Bounds from closed walks for the Hubbard model on the dimerized chain at n = 1

Spin-½ electrons move on an infinite one-dimensional lattice with sites A and B in each cell. Each cell's bonds, with the far end's cell offset in brackets, are of two types:
  α (strong): A–B, with t = 1
  β (weak): B–A(1), with t = 0.5
Each site has two bonds.

  H = −Σ_bonds t T_ij + Σ_sites U d_i,

with T_ij = Σ_σ (c†_iσ c_jσ + h.c.), n_i = n_i↑ + n_i↓ and d_i = n_i↑ n_i↓. Here U = 4. There is n = 1 electron per site, and e is the ground-state energy per site. What do closed walks prove about e and ⟨d⟩?

Bounds are rounded outwards (lower ones down, upper ones up), and quadrature weights so that they add up to 1. Gaps come from the printed bounds, as does the percentage after “at least”, which is rounded down.

The Langer–Mattis bound. The lattice is bipartite, with A on one side and B on the other, so averaging over particle–hole conjugation makes every ⟨n_iσ⟩ = ½. Then b_iσ = (2n_i,−σ − 1)c_iσ has {b, b†} = 1 and ⟨{c, b†}⟩ = 0, so c and b obey Pauli's principle as two orbitals would. Since d = (c†b + b†c)/4 + n_σ/2, H is quadratic in them apart from U/4 per site, and a level ε of the hopping matrix gives the block [[ε, 0.5], [0.5, 0]] for each spin. Filling the negative levels gives
  e ≥ 1 − avg √(ε² + 1),
where avg is the mean over that matrix's spectrum. The Fermi sea in a staggered magnetic field ±Δ has ⟨d_i⟩ = ¼ − m_i², m_i being its staggered shift of ⟨n_i↑⟩. With |U|m² ≥ 2Δm − Δ²/|U|,
  e ≤ 1 + Δ²/4 − avg √(ε² + Δ²).

At wave number k the levels solve ε² − 1.25 − cos k = 0. Let w count the walks of j steps to each site, weighted by the product of their t. Then Σw², averaged over the start, is M_2j = avg ε^2j.
  From A (and likewise B), by j:
    1: 1 on B; 0.5 on B(−1). Σw² = 1.25.
    2: 1.25 on A; 0.5 on A(−1), A(1). Σw² = 2.0625.
    3: 1.5 on B; 1.125 on B(−1); 0.5 on B(1); 0.25 on B(−2). Σw² = 3.828125.
    4: 2.0625 on A; 1.25 on A(−1), A(1); 0.25 on A(−2), A(2). Σw² = 1921/256.
    5: 2.6875 on B; 2.28125 on B(−1); 1.375 on B(1); 0.875 on B(−2); 0.25 on B(2); 0.125 on B(−3). Σw² ≈ 15.161.
Carried on to j = 6, this gives M_2 = 1.25, M_4 = 2.0625, M_6 = 3.828125, M_8 = 1921/256, M_10 ≈ 15.161 and M_12 ≈ 31.227. Numbers marked ≈ are rounded from exact fractions, which the later steps use.

In x = ε², the square root has negative even derivatives and positive odd ones. So Gauss's quadrature overestimates its mean, and Radau's, with an extra node at x = 0, underestimates it.
  One Gauss node, at M_2: e ≥ 1 − √(1.25 + 1) ≥ −0.5000.
  One Radau node, at M_4/M_2 = 1.65 with weight M_2²/M_4 = 25/33, and Δ = 1.7: 1 + 0.7225 − (8/33) × 1.7 − (25/33)√(1.65 + 2.89) gives e ≤ −0.3038.
More nodes are zeros of the orthogonal polynomials P_(j+1) = εP_j − a_j P_(j−1), with a_j = 1.25, 0.4, 0.85, 5/17, 65/68, 17/65. Each sum is of weight × square root, and its bound is certified from unrounded values.
  Gauss, to M_6: 16x² − 40x + 17 = 0 at 0.54289 and 1.95711; 0.50000 × 1.24213 + 0.50000 × 1.71962 ≈ 1.48088, so e ≥ −0.4809.
  Radau, to M_8, Δ = 1.7: 272x² − 760x + 421 = 0 at 0.76147 and 2.03265; 0.07601 × 1.70000 + 0.49415 × 1.91088 + 0.42984 × 2.21870 ≈ 2.02716, so e ≤ −0.3046.
  Gauss, to M_10: 64x³ − 240x² + 252x − 65 = 0 at 0.38397, 1.25000 and 2.11603; 0.33334 × 1.17642 + 0.33333 × 1.50000 + 0.33333 × 1.76523 ≈ 1.48055, so e ≥ −0.4806.
  Radau, to M_12, Δ = 1.7: 4160x³ − 16688x² + 19420x − 5909 = 0 at 0.47561, 1.39493 and 2.14100; 0.02166 × 1.70000 + 0.36867 × 1.83456 + 0.30915 × 2.07001 + 0.30052 × 2.24299 ≈ 2.02718, so e ≤ −0.3046.
Walks of 16, 24 or 32 steps give −0.4806 ≤ e ≤ −0.3046, in <0.1 s. By Radau's rule the lower formula is at most −0.4805.

Anderson's bound instead spreads one cell of H − μN over equivalent terms of an operator h on the sites A0 B0 A1 B1 A2 B2, numbered from 1, and takes its lowest level over all particle numbers. Sites are named by position, so B1 is site B of cell 1. The best weights, at μ = 2.09, round to
  h = −0.17(T_12 + T_56)/2 − 0.83 T_34 − 0.5(T_23 + T_45)/2 − 0.01(d_1 + d_6)/2 + 1.42(d_2 + d_5)/2 + 6.59(d_3 + d_4)/2 − 0.06(n_1 + n_6)/2 − 0.77(n_2 + n_5)/2 − 3.35(n_3 + n_4)/2.
With 0, 1, 2, … electrons the lowest levels are about 0.00, −2.53, −4.14, −4.56, −4.93, −5.01, −5.080, −5.071, −5.060, −4.75, −4.39, −2.84, −0.36. The proved minimum gives e ≥ [−5.0800 + 2.09 × 2]/2 = −0.4500.
Below, U varies, and the best bounds' gap is relative to |upper bound|.
U | Langer–Mattis | cluster | upper bound | gap
1 | −0.8463 | −0.8525 | −0.8134 | 4.0%
2 | −0.6863 | −0.6768 | −0.5651 | 20%
4 | −0.4806 | −0.4500 | −0.3046 | 48%
8 | −0.2861 | −0.2539 | −0.1550 | 64%
16 | −0.1525 | −0.1319 | −0.0779 | 69%
The cluster is better at U = 2, 4, 8 and 16. At large U the two formulas tend to −2.5/|U| and −1.25/|U|.

At U = 4, a matrix-product state of bond dimension 87 improves the upper bound to −0.4468, so at least 80% of the gap between the two 32-step bounds lies on the upper side. Thus −0.4500 ≤ e ≤ −0.4468. The lower bound comes from the cluster, as worked above. Since e is concave in U with slope ⟨d⟩, the chord to U = 8 gives ⟨d⟩ ≥ (−0.2539 + 0.4468)/4 ≥ 0.048, and that to U = 2 gives ⟨d⟩ ≤ (−0.4468 + 0.6768)/2 ≤ 0.115. Uncertified, the lower formula's slope is 0.076, and the best trial state has 0.080.